The form factor and inner probability of a valence electron in Hellmann's pseudopotential, for l = 2

One particle moves in the 3D continuum with H = −½∇² + V, where V = −1/r + 2 exp(−r/2)/r. Its lowest state with angular momentum l = 2 is ψ, with energy E₀. Enclose the form factor F = ⟨sin(qr)/(qr)⟩ at q = 1/8 and the inner probability P that r < 12, using trial functions that are r² exp(−κr) times a polynomial of n terms. Bounds are rounded outwards. Widths are taken from the printed bounds; other table entries, intermediate steps and diagnostics use unrounded values.

The bound τ is rounded up, except where it multiplies another number. The table's energies E are rounded up too.

The core term is positive, so V ≥ −1/r, and the second l = 2 level is at least that Coulomb problem's, β = −1/32.

Take the radial trial function φ = (1 + r)g, with g = r² exp(−3r/8). Averages over the density g²r² are [rᵏ exp(−μr)] = (243/1310720)(k + 6)!/(3/4 + μ)^(k + 7). Hφ = hg, with h = −23/(8r) + 55/128 − 9r/128 + (2/r + 2) exp(−r/2). The squared norm is 1 + 56/3 + 896/9 = 1073/9, while [(1 + r)h] ≈ −23/64 − 313/128 + 161/48 − 7 + 729/62500 + 8748/78125 + 0.3135283 ≈ −6.01335 and [h²] ≈ 0.303536. So E ≈ −0.050438, which before rounding leaves the variance σ² ≈ 1.9585×10⁻⁶. By Temple and Eckart, φ's angle to ψ has tan θ ≤ τ = σ/(β − E) = 0.0013995/0.019188 ≈ 0.0730.

Expanding ⟨ψ|A|φ⟩ about either state shows that their means differ by at most τ(Δ + Δ_ψ), where Δ and Δ_ψ are the standard deviations of A in φ and ψ. For A = sin(r/8)/(r/8), φ has ⟨A⟩ ≈ 0.6619 and ⟨A²⟩ ≈ 0.47484, so Δ = 0.1915. The gap limits ψ's spread: Aψ's excited part has the energy ½⟨A′²⟩, so Δ_ψ² ≤ ⟨A′²⟩/(2(β − E)) ≤ 0.3191², as |A′| ≤ 1/16. So ⟨A⟩ ≤ 0.6619 + 0.07293×(0.1915 + 0.3191) ≈ 0.6992, and likewise ⟨A⟩ ≥ 0.624.

In φ, P = 1 − (8138833/2320) exp(−9) ≈ 0.5671 = sin²(0.8527). A projector's angle changes by at most θ ≤ 0.07281, so P lies in [0.494, 0.639].

Each row takes the round κ with the least τ, in a range set by a numerical estimate of ⟨r⟩, with round coefficients up to n = 2 and Ritz vectors beyond, all evaluated in exact rationals. The times leave out the search:
n | κ | ms | E | σ | τ | F in φ | in ψ | P in φ | in ψ
1 | 1/4 | 0.3 | −0.0494791 | 0.00808 | 0.444 | 0.5530 | [0.295, 0.811] | 0.3937 | [0.066, 0.791]
2 | 3/8 | 0.9 | −0.0504381 | 0.00140 | 0.0730 | 0.6619 | [0.624, 0.700] | 0.5671 | [0.494, 0.639]
3 | no smaller τ found | – | – | – | – | – | – | – | –
4 | 3/8 | 3 | −0.0504890 | 0.000684 | 0.0356 | 0.6447 | [0.626, 0.664] | 0.5375 | [0.501, 0.573]
6 | 2/5 | 7 | −0.0504891 | 0.000467 | 0.0243 | 0.6447 | [0.631, 0.658] | 0.5376 | [0.513, 0.562]
8 | 1/2 | 8 | −0.0504892 | 9.94×10⁻⁵ | 0.00517 | 0.6447 | [0.6419, 0.6474] | 0.5375 | [0.532, 0.543]
12 | 1/2 | 17 | −0.0504892 | 3.67×10⁻⁶ | 0.000191 | 0.64469 | [0.64458, 0.64479] | 0.53748 | [0.53729, 0.53768]

The last intervals are 0.033% and 0.073% of their middles wide. Finite differences (uncertified) give F = 0.6447 and P = 0.5375, and the rest of the spectrum from −0.0289, so β keeps 89% of the gap. The worked φ's true tan θ is 0.047, against 0.073. For F, the true Δ_ψ is 0.204, against the last row's bound of 0.319.